Grand potential of free fermions on a three-dimensional net with coordination 7 at T = 1

The infinite net has sites A and B in each cell (r₁,r₂,r₃). The bonds are A–A(1,0,0), A–A(0,1,0), A–B, A–B(0,−1,0), A–B(0,0,−1), B–B(1,0,0), B–B(1,−1,0) and their translates, where a bare letter means cell 0. Spinless fermions hop with the one-particle matrix h, whose elements are −1 on every bond, with site energies −1 on A and 1 on B measured from the chemical potential. With Boltzmann's constant 1, bound W = −T ln 2 − Ω, where Ω is the grand potential per site.

Bounds are rounded outwards (lower ones down, upper ones up), and the gaps between them come from the printed numbers.

Over h's eigenvalues ε, Ω = ⟨ε⟩/2 − T⟨ln 2cosh(ε/2T)⟩. So W is the mean of g(x) = ln cosh((1/2)√x) over the spectrum of x = h². As a sum of T ln(1 + x/ν²) over Matsubara frequencies ν, g has derivatives of alternating sign. The largest absolute row sum of h is 8, so x ≤ 64.

Summing the squares in a row of hᵏ gives the diagonal of h²ᵏ.
At A, h²: 8×1² = 8; h⁴: 8² + 4×3² + 10×2² + 18×1² = 158; h⁶: 2×22² + 3×20² + 2×19² + 16² + 2×12² + 2×9² + 6×6² + 2×5² + 10×4² + 30×3² + 7×2² + 26×1² = 4346.
At B, h²: 8×1² = 8; h⁴: 8² + 4×3² + 10×2² + 18×1² = 158; h⁶: 2×23² + 2×21² + 2×20² + 16² + 14² + 10×6² + 6×5² + 6×4² + 26×3² + 7×2² + 28×1² = 4088.

For k = 0, 1, …, the moments mₖ = ⟨xᵏ⟩ begin 1, 8, 158, 4217, 131474, 4521753, 166654601, 6468844138. The means of (64 − x)xᵏ begin 56, 354, 5895, 138414, 3892583, 122737591.

A Gauss, Radau or Lobatto rule replaces the spectrum by a few weighted nodes with the same moments up to order K, fixing none, one or both ends of x's range as nodes. The others are the roots of a polynomial that is orthogonal under the weight which vanishes at those ends. The rule integrates a Hermite interpolant of g, whose remainder has one sign, so rules with a node at 0 give lower bounds and the others upper bounds.
K = 1: Lobatto gives (7/8) g(0) + (1/8) g(64), so W ≥ 0.413.
   Gauss gives g(8), so W ≤ 0.779.
K = 2: Radau gives (47/79) g(0) + (32/79) g(79/4), so W ≥ 0.624.
   Radau gives 0.9709 g(177/28) + (47/1615) g(64) ≈ 0.6231 + 0.0962, so W ≤ 0.720.
K = 3: Lobatto gives 0.5428 g(0) + 0.4490 g(1965/118) + 0.008177 g(64) ≈ 0 + 0.612 + 0.027, so W ≥ 0.639.
   Gauss, from the roots of 94x² − 2953x + 8772, gives 0.81114 g(3.3218) + 0.18886 g(28.093) ≈ 0.298 + 0.371, so W ≤ 0.669.
K = 4: Radau, from the roots of 2924x² − 128502x + 996601, gives 0.4320 g(0) + 0.47195 g(10.057) + 0.09600 g(33.89) ≈ 0 + 0.4406 + 0.2132, so W ≥ 0.653.
   Radau, from the roots of 68268x² − 1888118x + 4749177, gives 0.7689 g(2.798) + 0.2285 g(24.86) + 0.002633 g(64) ≈ 0.242 + 0.413 + 0.009, so W ≤ 0.664.
K = 5: Lobatto, from the roots of x² − 39.45x + 265.9, gives 0.4008 g(0) + 0.4731 g(8.627) + 0.1252 g(30.82) + 0.0009484 g(64) ≈ 0 + 0.3913 + 0.2612 + 0.0031, so W ≥ 0.6556.
   Gauss, from the roots of 1291731x³ − 73793584x² + 975119671x − 1588800723, gives 0.6670 g(1.891) + 0.282505 g(17.0197) + 0.050517 g(38.217) ≈ 0.14661 + 0.39145 + 0.12124, so W ≤ 0.6593.

Gaps are relative to the last row's midpoint, W ≈ 0.658, and some odd K are skipped.
K | W ≥ | W ≤ | gap/W
6 | 0.6572 | 0.6587 | 0.23%
7 | 0.65748 | 0.65802 | 0.082%
8 | 0.65772 | 0.65793 | 0.032%
10 | 0.657795 | 0.657826 | 0.0047%
12 | 0.6578054 | 0.6578102 | 0.00073%
14 | 0.65780701 | 0.65780776 | 0.00011%
These rules and 14 exact moments took 0.3 s. The high-temperature series begins 1 − 79/96 + 4217/2880 − 159647/46080 ≈ −1.823, with growing terms from the second on. Over a range of T, K = 8 gives:
T | W ≥ | W ≤
4 | 0.238391 | 0.238392
2 | 0.426613 | 0.426614
1 | 0.65772 | 0.65793
1/2 | 0.8547 | 0.8610
1/4 | 0.976 | 1.005

The derivatives of ½√x tanh(√x/2T) and of √x alternate too. At K = 14, the first gives the energy −0.9850096 ≤ ⟨H − μN⟩ ≤ −0.9850001 per site, hence for the entropy s = (⟨H − μN⟩ − Ω)/T, 0.365944 ≤ s ≤ 0.365955. The second gives −1.161 ≤ Ω ≤ −1.129 at T = 0.